Sums of squares for the gap of an AKLT chain with biaxial anisotropy

On an infinite chain with the Cartesian spin-1 states |x⟩, |y⟩, |z⟩, Ω has amplitudes ⋯A(s₁)A(s₂)⋯, where
A(x) = [[0,4], [4,0]]
A(y) = [[0,5], [−5,0]]
A(z) = [[6,0], [0,−6]]
In H = Σhᵢ, each h projects 2 adjacent sites on the kernel of their density matrix in Ω. Bound the bulk gap Δ.

All bounds are rounded outwards (lower ones down, upper ones up). The percentage width comes from the printed bounds, as does the percentage after “at least”, which is rounded down.

The entries of A(s₁)A(s₂) give the 2-site states that occur in Ω:
(1,1): 16|xx⟩ − 20|xy⟩ + 20|yx⟩ − 25|yy⟩ + 36|zz⟩
(1,2): −24|xz⟩ − 30|yz⟩ + 24|zx⟩ + 30|zy⟩
(2,1): 24|xz⟩ − 30|yz⟩ − 24|zx⟩ + 30|zy⟩
(2,2): 16|xx⟩ + 20|xy⟩ − 20|yx⟩ − 25|yy⟩ + 36|zz⟩
They span 4 of 9 dimensions. Products of length 2 span all 2×2 matrices and 3 sites have exactly 4 zero-energy states. So on any longer stretch those differ only by their end indices, and Ω is the infinite chain's only one. The range of h, split into the parts P that it does not mix, is the orthogonal complement, spanned by these vectors:
P₁: 4|xx⟩ + 4|yy⟩ + |zz⟩; 5|xx⟩ − 4|yy⟩ − 5|zz⟩
P₂: |xy⟩ + |yx⟩
P₃: |xz⟩ + |zx⟩
P₄: |yz⟩ + |zy⟩

The transfer map E(X) = ΣA(s)XA(s)ᵀ is [[36,41], [41,36]] on X₁₁,X₂₂ and [[−36,−9], [−9,−36]] on X₁₂,X₂₁. From (x + 45)(x + 27)(x + 5)(x − 77) = 0 its top eigenvalue is λ = 77, with left eigenvector L = diag(1, 1) and right R = diag(1, 1). The next in modulus is −45, so the correlation length is 1.86.

One site has density matrix [[16,0,0], [0,25,0], [0,0,36]]/77. A single mode Σₓe^(ikx)(Oₓ − ⟨O⟩)Ω is orthogonal to Ω, so Δ is at most its energy f/S, where f and S are the Fourier sums over all x of ⟨O₀†HOₓ⟩ and of the connected Cₓ = ⟨O₀†Oₓ⟩. Cₓ and S come from unrounded values. Leaving out each O that repeats a bound:
O | ⟨O⟩ | C₀, C₁, C₂ | f | k | S | Δ ≤
|x⟩⟨x| | 16/77 | 976/5929, 0, 0 | 0.2408 − 0.08841 cos k | 0 | 976/5929 | 0.926
|x⟩⟨y| | 0 | 25/77, −400/5929, 0.00438 | 4856725/12907433 − (2135475/12907433) cos k | 0 | 625/3157 | 82/77
|x⟩⟨z| | 0 | 36/77, −576/5929, 0.0341 | 0.542 − 0.105 cos k | π | 0.767 | 0.844
|y⟩⟨y| | 25/77 | 0.219, 0, 0 | 0.370 − 0.0690 cos k | 0 | 0.219 | 1.38
|y⟩⟨z| | 0 | 36/77, −900/5929, 0.0887 | 0.532 − 0.0950 cos k | π | 369/308 | 0.524
|z⟩⟨x| | 0 | 16/77, −576/5929, 0.0341 | 0.1893 − 0.1029 cos k | π | 976/1925 | 0.577
|z⟩⟨y| | 0 | 25/77, −900/5929, 0.0887 | 0.296 − 0.0849 cos k | π | 325/308 | 0.361
|z⟩⟨z| | 36/77 | 0.249, 0, 0 | 0.426 − 0.0720 cos k | 0 | 0.249 | 1.43
Optimizing a plane wave of one tensor B that replaces the A's on 1, 2, 3, 4, 5 sites (8, 24, 72, 216, 648 parameters, 3 s) gives Δ ≤ 0.1263, 0.12467, 0.12459, 0.12458, 0.12458 at k = π.

A short certificate, checked exactly, is M = 0.5{h₁,h₂} + 0.5{h₂,h₃} + {h₁,h₃} + ΣᵢΣ_P aᵢ(P) Pᵢ ≥ 0, where h = ΣP:
P | a₁, a₂, a₃ | 1 − Σa
P₁ | 0.25, 0.4, 0.25 | 0.1
P₂ | 0.23, 0.45, 0.22 | 0.1
P₃ | 0.2, 0.5, 0.2 | 0.1
P₄ | 0.1, 0.7, 0.1 | 0.1
The anticommutators have total weight 1 at each distance up to 2, as in H², and farther terms commute and have products ≥ 0. So the translates of M add up to at most H² − 0.1H, and Δ ≥ 0.1.

Lower bounds. Let εₘ be the least nonzero level of m consecutive terms with open ends. Terms more than 1 apart commute, so their products are ≥ 0, and ‖h‖ ≤ 1. Squaring the block and adding its translates, as Knabe did, then gives Δ ≥ (mεₘ − 1)/(m − 1). Gosset and Mozgunov's weights j(m + 1 − j) on the terms give (35/32)(ε₅ − 1/7) at m = 5. More flexibly, a semidefinite program makes Σᵢⱼhᵢhⱼ/(m − |i − j|) − γΣhᵢ/m + Y⊗1 − 1⊗Y ≥ 0 on the block, where Y acts on the excited states of m − 1 terms, within each class of strings that they connect. Over all translates Y cancels and only distant products are missing, so H² ≥ γH and Δ ≥ γ.
m | largest matrix | εₘ ≥ | Knabe | Gosset–Mozgunov | unknowns in Y | γ | seconds
2 | 7 | 1/2 | none | none | 6 | none | 0.01
3 | 21 | 0.3536 | 0.0304 | 0.0744 | 78 | 0.110 | 0.05
4 | 61 | 0.2791 | 0.0388 | 0.0941 | 780 | 0.1223 | 0.6
5 | 183 | 0.2345 | 0.0431 | 0.100 | 7260 | 0.12412 | 70

What mattered at m = 4. Each version of that inequality is limited by a worst block state (uncertified), whose products at distance 0, 1, … add up to about the best γ, in units of its energy. With Y = 0 it has 14, 36, 36, 14% of its energy on successive terms, whereas Y forces equal shares.
version | % of its energy in the leading parts of h | products by distance | γ
Y = 0 | P₁: 45, P₃: 31, P₂: 21, P₄: 3 | 1.0000, −0.9696, 0.0151, 0.0002 | 0.0457
no products beyond distance 1 | P₁: 47, P₃: 30, P₂: 18, P₄: 5 | 1.0000, −0.9172 | 0.0827
full | P₁: 40, P₃: 33, P₂: 26, P₄: 1 | 1.000, −0.889, 0.011, 0.0003 | 0.1223
The best trial state puts 32, 29, 38, 1% of its energy in P₁, P₂, P₃, P₄.

So 0.12412 ≤ Δ ≤ 0.12458, a width of 0.37% of the upper bound. The level ε₅ exceeds Δ by at least 88%. A ring of 9 sites has gap 0.176 (uncertified), but these bounds are for the infinite chain.